An electron in a fourfold-symmetric island with 9 facets

In nm, the crystal is cut out by z ≥ 0, 2x + z ≤ 15 and x + 2z ≤ 15, with their images under x → −x, y → −y and x ↔ y. Bound the lowest eigenvalue λ of the continuum −∇² with hard walls, and the confinement energy 38.1λ/m meV for an effective mass of m = 0.067 electron masses.

Bounds are rounded outwards (lower ones down, upper ones up). Gaps, percentages and energies in meV come from the printed bounds.

facet | copies | corners | area | distance from (0, 0, 4) | copies×area/distance
z = 0 | 1 | (−15/2, −15/2, 0), (15/2, −15/2, 0), (15/2, 15/2, 0), (−15/2, 15/2, 0) | 225 | 4 | 225/4
2x + z = 15 | 4 | (15/2, −15/2, 0), (15/2, 15/2, 0), (5, 5, 5), (5, −5, 5) | 125√5/4 | 11√5/5 | 625/11
x + 2z = 15 | 4 | (5, −5, 5), (5, 5, 5), (0, 0, 15/2) | 25√5/2 | 7√5/5 | 250/7

The volume is 300 + 1375/3 + 350/3 = 875, and a ball of that volume has a lower level (Faber–Krahn), so λ ≥ 0.2803. A trial state that is constant on scaled copies of the surface gives λ ≤ π²Σ(area/distance)/(3×volume) ≈ π²×148.78/(3×875.00), at most 0.5594.

The section at height z has the area S = 225 − 30z + z² for 0 ≤ z ≤ 5 and 900 − 240z + 16z² for 5 ≤ z ≤ 15/2. By Faber–Krahn in the plane it costs at least V = (2.4048255…)²π/S, so the lowest level of −f″ + Vf is a lower bound. With each slab's least V, integrate −f″ + Vf = 0.333f downwards from f(15/2) = 0:

down to z | largest S | V ≥ | −f′/f
7 | 4.000 | 4.54 | 2.66
6.5 | 16.00 | 1.13 | 1.35
6 | 36.00 | 0.504 | 0.861
5.5 | 64.00 | 0.283 | 0.584
5 | 100.0 | 0.181 | 0.391
4.5 | 110.3 | 0.164 | 0.255
4 | 121.0 | 0.150 | 0.143
3.5 | 132.3 | 0.137 | 0.041
3 | 144.0 | 0.126 | −0.063
2.5 | 156.3 | 0.116 | −0.180
2 | 169.0 | 0.107 | −0.324
1.5 | 182.3 | 0.0996 | −0.531
1 | 196.0 | 0.0926 | −0.897
0.5 | 210.25 | 0.0864 | −1.89
0 | 225.0 | 0.0807 | −57

With no node, λ ≥ 0.333. Among states even under x → −x and y → −y, Liu's Crouzeix–Raviart bound (10620 faces) puts the first two levels above 0.368 and 0.757. Given the second, Lehmann–Goerisch turns each Ritz upper bound into a lower one, here with polynomials on 50 tetrahedra:

degree | functions | lower | upper | gap/upper | time
2 | 59 | 0.394 | 0.418 | 5.7% | 20 ms
3 | 206 | 0.4062 | 0.4076 | 0.34% | 40 ms
4 | 498 | 0.40687 | 0.40710 | 0.056% | 80 ms
6 | 1717 | 0.406993 | 0.407032 | 0.0096% | 0.3 s

With 0.406993 ≤ λ ≤ 0.407032, the energy is 231.439 to 231.462 meV, of which Faber–Krahn proves 69% and the slices 82%. The lowest level that is odd under x → −x lies in [0.64693, 0.64754], by the same method, so it is 136.41 to 136.79 meV higher.